Weighted clusters for the spin-1/2 XY model on a bond-depleted honeycomb lattice, J = (1, 0.3, 0.2, 1), Δ = 0

Spins 1/2 sit on an infinite honeycomb lattice with 2/9 of its bonds removed. Its 2D cell has six sites (A1, A2, B1, B2, C1, C2), and A2(−1,0) is A2 shifted by (−1,0) cells. Each cell's seven bonds form four symmetry classes:
class 1, J₁ = 1: B1–C2, B2–C1 (making dimers)
class 2, J₂ = 0.3: A1–A2, A1–A2(−1,0) (making chains)
class 3, J₃ = 0.2: A1–C2, A2–C1(0,1) (making dimers)
class 4, J₄ = 1: B1–B2 (making dimers)
H = Σ J (SˣᵢSˣⱼ + SʸᵢSʸⱼ + Δ SᶻᵢSᶻⱼ) counts each bond once, with Δ = 0 and ħ = 1. Bound the ground-state energy per site, e.

Bounds are rounded outwards (lower ones down, upper ones up). Unless stated otherwise, gaps and percentages come from the printed numbers.

Let t₁, t₂, t₃, t₄ be the means of ⟨SˣSˣ + SʸSʸ⟩ over each class and z₁, z₂, z₃, z₄ those of ⟨SᶻSᶻ⟩ over each class. Then e = (1/3)t₁ + 0.1 t₂ + (1/15)t₃ + (1/6)t₄. One bond splits by its total Sᶻ, with levels −0.5, 0.5, 0 in classes 1 and 4; −0.15, 0.15, 0 in class 2; −0.1, 0.1, 0 in class 3. Term by term, e ≥ −(1/2) × 0.5 − (1/3) × 0.15 − (1/3) × 0.1 > −0.3334.

Any state bounds e from above. These repeat a unit along the given cell vectors, perhaps with commuting or disjoint gates on top, so that interval arithmetic can evaluate them on the infinite lattice.
optimized unit | repeated by | e ≤
six unentangled spins | (1,0) (0,1) | −0.1666
six spins with 7 commuting gates exp(−iθSᶻSᶻ), one a bond, in local axes | (1,0) (0,1) | −0.2083
one 14-site and one 4-site cluster | (3,0) (1,−1) | −0.2196
one 14-site and one 4-site cluster joined by three 4-site gates | (3,0) (1,−1) | −0.2211

For Anderson's cluster bound, spread one cell's total couplings, 2 for t₁, 0.6 for t₂, 0.4 for t₃, 1 for t₄, 0 for z₁, 0 for z₂, 0 for z₃ and 0 for z₄, over the matching terms in a cluster, to make an operator W. Averaged over its symmetry copies, ⟨W⟩ = 6e in the ground state, so e ≥ λ/6 for its lowest eigenvalue λ. The weights can be tuned, and other terms added with weights that cancel over equivalent places, since neither changes that average. These are five of 38 clusters tried with tuned weights, each the best trade-off of bound and simplicity in its size range, except IV, picked as a weaker contrast:
I, B1 with its two neighbours and four further sites: B1, C2, B2, A1, C1, A2, A2(−1,0)
II, B1 with its two neighbours and six further sites: B1, C2, B2, A1, C1, A2, A2(0,−1), A2(−1,0), A1(1,0)
III, B1 with its two neighbours and nine further sites: B1, C2, B2, A1, C1, A2, A2(0,−1), A2(−1,0), A1(1,0), C1(0,1), A1(−1,0), A1(1,−1)
IV, a class-4 bond with its two neighbours and eight further sites: B1, B2, C1, C2, A1, A2(0,−1), A2, A1(1,−1), A1(0,−1), A2(−1,0), A1(−1,0), A2(−1,−1)
V, a class-4 bond with its two neighbours and ten further sites: B1, B2, C1, C2, A1, A2(0,−1), A2, A1(1,−1), A1(0,−1), A2(−1,0), A1(1,0), A2(1,−1), A1(−1,0), A2(−1,−1)

The table has certified lower bounds on e, with the number of free weights in brackets. The gap is from a row's best bound to the best trial state's energy, relative to that energy's magnitude, 0.2211.
cluster | sites | bonds by class | equal weights | tuned weights | added pair terms | added four-site terms | gap | seconds
I | 7 | 2+2+1+1 | −0.2275 | −0.2268 (4) | −0.2268 (6) | −0.2268 (8) | 2.6% | 0.1
II | 9 | 2+3+2+1 | −0.2277 | −0.2257 (8) | −0.2255 (18) | not run | 2.0% | 0.2
III | 12 | 2+5+3+1 | −0.2319 | −0.2244 (14) | −0.2239 (48) | not run | 1.3% | 3
IV | 12 | 2+6+2+1 | −0.2276 | −0.2255 (4) | −0.2252 (12) | not run | 1.9% | 1
V | 14 | 2+8+2+1 | −0.2259 | −0.2241 (6) | −0.2236 (24) | not run | 1.1% | 7
On V, tuned weights close 38% of the gap from −0.2259 and added pair terms 10%.

Number the sites of II from 1 to 9. Each row's terms share its weight evenly.
for | terms | equal weight | mean in a ground state of that W | tuned weight
t₁ | 1–2 | 1 | −0.432 | 1.12
t₁ | 3–5 | 1 | −0.429 | 0.88
t₂ | 4–6 | 0.2 | −0.222 | 0.42
t₂ | 4–8 | 0.2 | −0.431 | 0.09
t₂ | 6–9 | 0.2 | −0.446 | 0.09
t₃ | 2–4 | 0.2 | −0.111 | 0.26
t₃ | 5–7 | 0.2 | −0.142 | 0.14
t₄ | 1–3 | 1 | −0.235 | 1
z₁ | 1–2 | 0 | −0.186 | −0.02
z₁ | 3–5 | 0 | −0.184 | 0.02
z₂ | 4–6 | 0 | −0.048 | −0.17
z₂ | 4–8 | 0 | −0.184 | 0.16
z₂ | 6–9 | 0 | −0.198 | 0.01
z₃ | 2–4 | 0 | −0.012 | 0
z₃ | 5–7 | 0 | −0.020 | 0
z₄ | 1–3 | 0 | −0.055 | 0
Equal weights let t₂ be −0.446 on 6–9 but −0.222 on the equivalent 4–6. Tuning gives these two terms the weights 0.090 and 0.42, and both means become −0.344 in a mixture of the tuned W's lowest states. For total Sᶻ = 1/2, 3/2, 5/2, 7/2, 9/2, W's lowest levels are −1.3538, −1.3273, −1.1529, −0.8189, 0.0000. With these rounded weights, interval Cholesky factorization proves W ≥ −1.3538, so e ≥ −0.2257.

That optimum still tells apart operators that the lattice makes equivalent. Added terms equalize the sets (a) and (b) in turn, each the best of up to four tried, using two of the ten further free weights.
set | added terms | mean just before its turn | weight
(a) | SˣSˣ + SʸSʸ on 4–9 | 0.245 | −0.2
(a) | SˣSˣ + SʸSʸ on 6–8 | 0.252 | 0.2
(b) | Sᶻ₄Sᶻ₉ | −0.003 | −0.14
(b) | Sᶻ₆Sᶻ₈ | 0.001 | 0.14
The 16 earlier weights are now 1.13, 0.87, 0.32, 0.3, −0.02, 0.27, 0.13, 1, −0.01, 0.01, −0.03, 0.01, 0.02, 0.01, −0.01, 0. With this rounding, W ≥ −1.3530, so e ≥ −0.2255, a gain of 0.0002. With unrounded weights, the two steps bring 51% and 49% of the gain.

The best lower bound is the table's entry for V with added pair terms, whose certificate isn't printed. So −0.2236 ≤ e ≤ −0.2211, which is 0.0545 to 0.0570 below the unentangled state's −0.1666. Quantum Monte Carlo on 960 sites at temperature 1/40 gives an uncertified −0.2217 ± 0.0001, 76% of the way from the lower bound to the upper.
uncertified mean | optimum of cluster V | best trial state | difference × coefficient in e
t₁ | −0.4315 | −0.4326 | −0.0004
t₂ | −0.3241 | −0.3043 | 0.0020
t₃ | −0.1225 | −0.1121 | 0.0007
t₄ | −0.2350 | −0.2344 | 0.0001
z₁ | −0.1861 | −0.1870 | 0.0000
z₂ | −0.1001 | −0.0852 | 0.0000
z₃ | −0.0133 | −0.0116 | 0.0000
z₄ | −0.0552 | −0.0549 | 0.0000
The last column adds up to 0.0024, which differs from cluster V's gap of 0.0025 owing to rounding.

Retuning cluster III, without added terms, at other values of Δ gives these bounds, beside some of its uncertified means:
Δ | e ≥ | z₁ | z₂ | z₃ | z₄
−0.6 | −0.1823 | −0.11 | −0.06 | −0.02 | −0.06
−0.4 | −0.1945 | −0.14 | −0.08 | −0.02 | −0.06
−0.2 | −0.2087 | −0.17 | −0.09 | −0.02 | −0.05
0.2 | −0.2415 | −0.20 | −0.11 | −0.02 | −0.06
0.4 | −0.2596 | −0.21 | −0.12 | −0.02 | −0.07
0.8 | −0.2987 | −0.22 | −0.14 | −0.03 | −0.08
Used as a trial state at another Δ, the original ground state has energy e + ((1/3)z₁ + 0.1 z₂ + (1/15)z₃ + (1/6)z₄)(Δ), which can't be below that row's bound. Since e ≤ −0.2211, Δ = 0.4 gives (1/3)z₁ + 0.1 z₂ + (1/15)z₃ + (1/6)z₄ ≥ (−0.2596 + 0.2211)/0.4 ≥ −0.097 and Δ = −0.4 gives (1/3)z₁ + 0.1 z₂ + (1/15)z₃ + (1/6)z₄ ≤ (−0.1945 + 0.2211)/(−0.4) ≤ −0.066.